Frustrated array of π junctions on the face-centred cubic lattice: moment bootstrap

On the infinite face-centred cubic lattice, each site has a phase θ and an integer charge n = −i∂/∂θ. A site has 12 neighbours. With θ_ij = θ_i − θ_j,
H = ½ Σ n_i² + ½ Σ_⟨ij⟩ cos θ_ij.
Bound the ground-state energy per site, e.

Bounds and proved ranges are rounded outwards (lower ends down, upper ends up). Gaps come from the rounded bounds.

A first lower bound is an uncertainty relation. Let C + iS = −½ Σ_j exp i(θ − θ_j) around a site, so that C² + S² ≤ 36. For A = n − i(1/4)S, A†A ≥ 0 reads n² ≥ ¼C − (1/16)S². A site's energy is at least ½n² − ½C ≥ (1/32)C² − (3/8)C − 9/8, so e ≥ −9/4.

Trial states give the upper bounds −0.360 from a mean-field product with |⟨exp iθ⟩| = 0.80; −0.372 from a product of clusters of 4 sites.

The bootstrap works with the moments of a large periodic lattice's ground state, which stays a ground state when averaged over the space group, complex conjugation, the global phase and (θ, n) → (−θ, −n). Let 1 be a neighbour of site 0, with a prime for another such neighbour, and average over the choices. Products are Weyl-ordered. Then
e = ½⟨n²⟩ + 3⟨cos(θ₀ − θ₁)⟩.
Minimizing this under constraints that the ground state obeys gives a lower bound. For any operators O, the matrix ⟨O†O′⟩ is positive (positivity), and ⟨[H, O]⟩ = 0 (stationarity). As no O can lower the energy, the matrix G(O, O′) = ½⟨O†[H, O′] + O′†[H, O]⟩ is positive too (stability). For example,
⟨[H, n₀ exp i(θ₀ − θ₁)]⟩ = 1/4 + (11/4)⟨cos(θ₁ − θ₁′)⟩ − ⟨n₀n₁ cos(θ₀ − θ₁)⟩ + ⟨n₀² cos(θ₀ − θ₁)⟩ − ¼⟨cos(2θ₀ − 2θ₁)⟩ − (11/4)⟨cos(2θ₀ − θ₁ − θ₁′)⟩ = 0
G(n, n) = −3⟨cos(θ₀ − θ₁)⟩
G(exp(iθ), exp(iθ)) = 1/2
G(n exp(iθ), n exp(iθ)) = 1/8 + (3/2)⟨n²⟩ − 3⟨cos(θ₀ − θ₁)⟩
G(exp(iθ), n exp(iθ)) = 1/4 + ⟨n²⟩

The first rung is positivity for the operators 1, n₀, and n_j and exp ±iθ_0j for the 12 neighbours j of site 0. Later rungs add stationarity and stability, which grow with the moments in use, and these groups of operators (not counting any that the first rung has):
phases (13 operators): exp iθ within one step
doubles (24 operators): exp 2iθ_ij on bonds at site 0
kicks (74 operators): exp iθ_i times 1, n_i, n_j or exp iθ_ij on the same bonds
currents (48 operators): n_i exp ±iθ_ij there
Each dual certificate is checked in interval arithmetic. Its residual is controlled by a priori bounds from ⟨n²⟩ ≤ 6.1, which holds because e is at most the energy of n = 0.

Each row keeps the earlier constraints. Where there was a choice, the first column shows the gap that each candidate would leave, and the best was taken. Gaps to −0.372 are relative to the best trial state's gain over the state n = 0, which is 0.372.
gap if added | added | moments | largest matrix | e ≥ | gap | seconds (other candidates excluded)
– | first rung | 14 | 38 | −0.671 | 80% | 0.02
phases 80%, doubles 80%, kicks 42%, currents 42%, stationarity 80%, stability 80% | kicks | 44 | 74 | −0.527 | 42% | 0.06
phases 42%, doubles 42%, currents 42%, stationarity 42%, stability 42% | stationarity | 44 | 74 | −0.527 | 42% | 0.1
phases 42%, doubles 42%, currents 40%, stability 40% | stability | 258 | 74 | −0.522 | 40% | 0.6
phases 40%, doubles 39%, currents 38% | currents | 258 | 86 | −0.512 | 38% | 1
phases 38%, doubles 37% | doubles | 354 | 110 | −0.508 | 37% | 2
– | phases | 354 | 110 | −0.508 | 37% | 3
The last rung has 34 stationarity equations. Its gap is 39% without currents, 39% without stability, 38% without stationarity, 38% without doubles, 38% without kicks and still 37% without phases.

Some optimal moments of the first and last rungs follow. They are uncertified, and quantities at an optimum use their unrounded values. Extremizing a moment on the last rung, with the energy held below the best trial state's, proves a range for it. A dash marks a first-rung moment that isn't in e.
moment | first rung | last rung | proved range
⟨n²⟩ | 0.27 | 0.42 | 0.20 to 0.72
⟨cos(θ₀ − θ₁)⟩ | −0.269 | −0.239 | −0.254 to −0.158
⟨n₀n₁⟩ | – | −0.04 | −0.16 to 0.21
⟨cos(2θ₀ − 2θ₁)⟩ | – | 0.14 | −0.22 to 0.30
At the last optimum, G(exp(iθ), n exp(iθ))² ≤ G(exp(iθ), exp(iθ)) G(n exp(iθ), n exp(iθ)) reads 0.671² ≤ 0.500 × 1.47. In all, −0.508 ≤ e ≤ −0.372. Fitted to the last rung's moments, the operator A ≈ n₀ + 0.28i Σ_j sin θ_0j − 0.0092i Σ_j sin 2θ_0j has ⟨A†A⟩ = 0.000013 before rounding, against 0.42 for its first term alone, so its square is a nearly tight constraint.

With kicks, stationarity, stability, currents and doubles added, at other Josephson couplings:
factor | e ≥ | trial state's e | ⟨n²⟩
1/4 | −0.055 | −0.009 | 0.02 to 0.28
1/2 | −0.182 | −0.083 | 0.06 to 0.53
2 | −1.27 | −1.07 | 0.46 to 0.99
4 | −2.92 | −2.66 | 0.82 to 1.39